How much charge puts SN²²⁺'s 5gγ level at −8?

An electron in ℝ³ has H = −½Δ − λ(16/r_A + 7/r_B) in atomic units, with A and B fixed 0.25 apart. 5gγ is the lowest level with axial angular momentum 4. We enclose the coupling λ at which its energy is −8.

Bounds are rounded outwards (lower ones down, upper ones up), and the denominator ⟨P·WP⟩ is rounded down. Gaps come from the printed bounds.

Put ξ = (r_A+r_B)/0.25, η = (r_B−r_A)/0.25 and ψ = (x+iy)⁴e^(−0.5ξ)P(ξ,η), with AB along z. Times 2r_Ar_B, the equation becomes LP = λWP, with W = 5.75ξ + 2.25η ≥ 3.5 and
LP = −(ξ²−1)(P_ξξ − P_ξ) − 10ξ(P_ξ − 0.5P) − (1−η²)(P_ηη − 0.25P) + 10ηP_η.
L is symmetric for the weight [(ξ²−1)(1−η²)]⁴e^(−ξ), under which ξ and η are independent, with ⟨ξ⟩ = 2431/266, ⟨ξ²⟩ = 12288/133, ⟨η²⟩ = 1/11, ⟨η⁴⟩ = 3/143 and ⟨η⁶⟩ = 1/143.

λ is the lowest eigenvalue of this problem, and Temple's bound needs a floor ρ under the second. The values of 1/λ are the eigenvalues of the attraction relative to −½Δ + 8. For one charge Z they are (1/4)Z times 1/5 (once), 1/6, 1/7, …, from hydrogen's levels at m = 4. By Weyl's inequality, the sum's second is at most A's second plus B's first. So 1/λ₂ ≤ (4)(1/6) + (7/4)(1/5), and ρ = 60/61 will do. Adding the two top ones already gives λ ≥ 20/23.

L acts as
L(1) = 0.25 + 5ξ − 0.25η²,
L(η) = 10.25η + 5ξη − 0.25η³,
so P = 5 + η has LP = 1.25 + 25ξ + 10.25η + 5ξη − 1.25η² − 0.25η³ and WP = 28.75ξ + 11.25η + 5.75ξη + 2.25η².
Then ⟨P·LP⟩/⟨P·WP⟩ ≈ 1153.150/1320.568, the mean, is between 0.87322 and 0.87323, so λ ≤ 0.87323. The residual f = LP − 0.87WP is
1.25 − 0.0125ξ + 0.4625η − 0.0025ξη − 3.2075η² − 0.25η³.
Averaged over η, f² is about 1.064 − 0.02414ξ + 0.0001568ξ², and its exact coefficients give ⟨f²⟩ ≤ 0.859. The variance is at most ⟨f²/W⟩/⟨P·WP⟩, and W ≥ 3.5 puts that under 0.859/(3.5×1320.568) ≤ 0.000186. Temple's bound, mean − variance/(ρ − mean), is λ ≥ 0.87322 − 0.000186/(60/61 − 0.87323) ≥ 0.8715.

Goerisch's device recovers what W ≥ 3.5 wastes: for any polynomial w, ⟨f²/W⟩ ≤ 2⟨fw⟩ − ⟨Ww²⟩ + ⟨(f−Ww)²⟩/3.5. From 0.246 at w = 0, the best w of degrees (0,1) in ξ and η gives 0.0768 (λ ≥ 0.87269), (1,2) gives 0.0232 (λ ≥ 0.87306), (1,4) gives 0.0232 (λ ≥ 0.87306), (2,6) gives 0.0197 (λ ≥ 0.87308) and (4,8) gives 0.0188 (λ ≥ 0.87309).

At w = 0, dropping any term but the 5 from 5 + η leaves [0.854, 0.874] without η.

Lehmann's method maximizes Temple's bound over all P of given degrees in ξ and η, still with ρ = 60/61. The small w has the same degrees as P, and the large w, which the gap refers to, one more in ξ and two more in η. Each row raises whichever degree turns out to help more.
degrees | λ ≥ (small w) | λ ≥ (large w) | λ ≤ | gap/λ | time
(0,0) | 0.8562 | 0.8722 | 0.8739 | 0.19% | 1 ms
(0,1) | 0.872810 | 0.873158 | 0.873223 | 0.0074% | 2 ms
(1,1) | 0.872993 | 0.873187 | 0.873216 | 0.0033% | 4 ms
(1,2) | 0.8731817 | 0.8732021 | 0.8732107 | 0.00098% | 8 ms
(2,2) | 0.8732026 | 0.8732077 | 0.8732101 | 0.00027% | 20 ms
(3,2) | 0.87320714 | 0.87320921 | 0.87321000 | 9.0×10⁻⁵% | 30 ms
(4,2) | 0.87320830 | 0.87320964 | 0.87320999 | 4.0×10⁻⁵% | 40 ms
(5,2) | 0.87320866 | 0.87320979 | 0.87320998 | 2.2×10⁻⁵% | 60 ms
(5,3) | 0.873209759 | 0.873209868 | 0.873209963 | 1.1×10⁻⁵% | 0.1 s

By scaling, charges 16 and 7 at the distance 0.25λ have the energy (−8)/λ². By the virial theorem, distance times energy falls as they part, so SN²²⁺ at 0.25 has 5gγ below (−8)/0.87321 ≤ −9.161.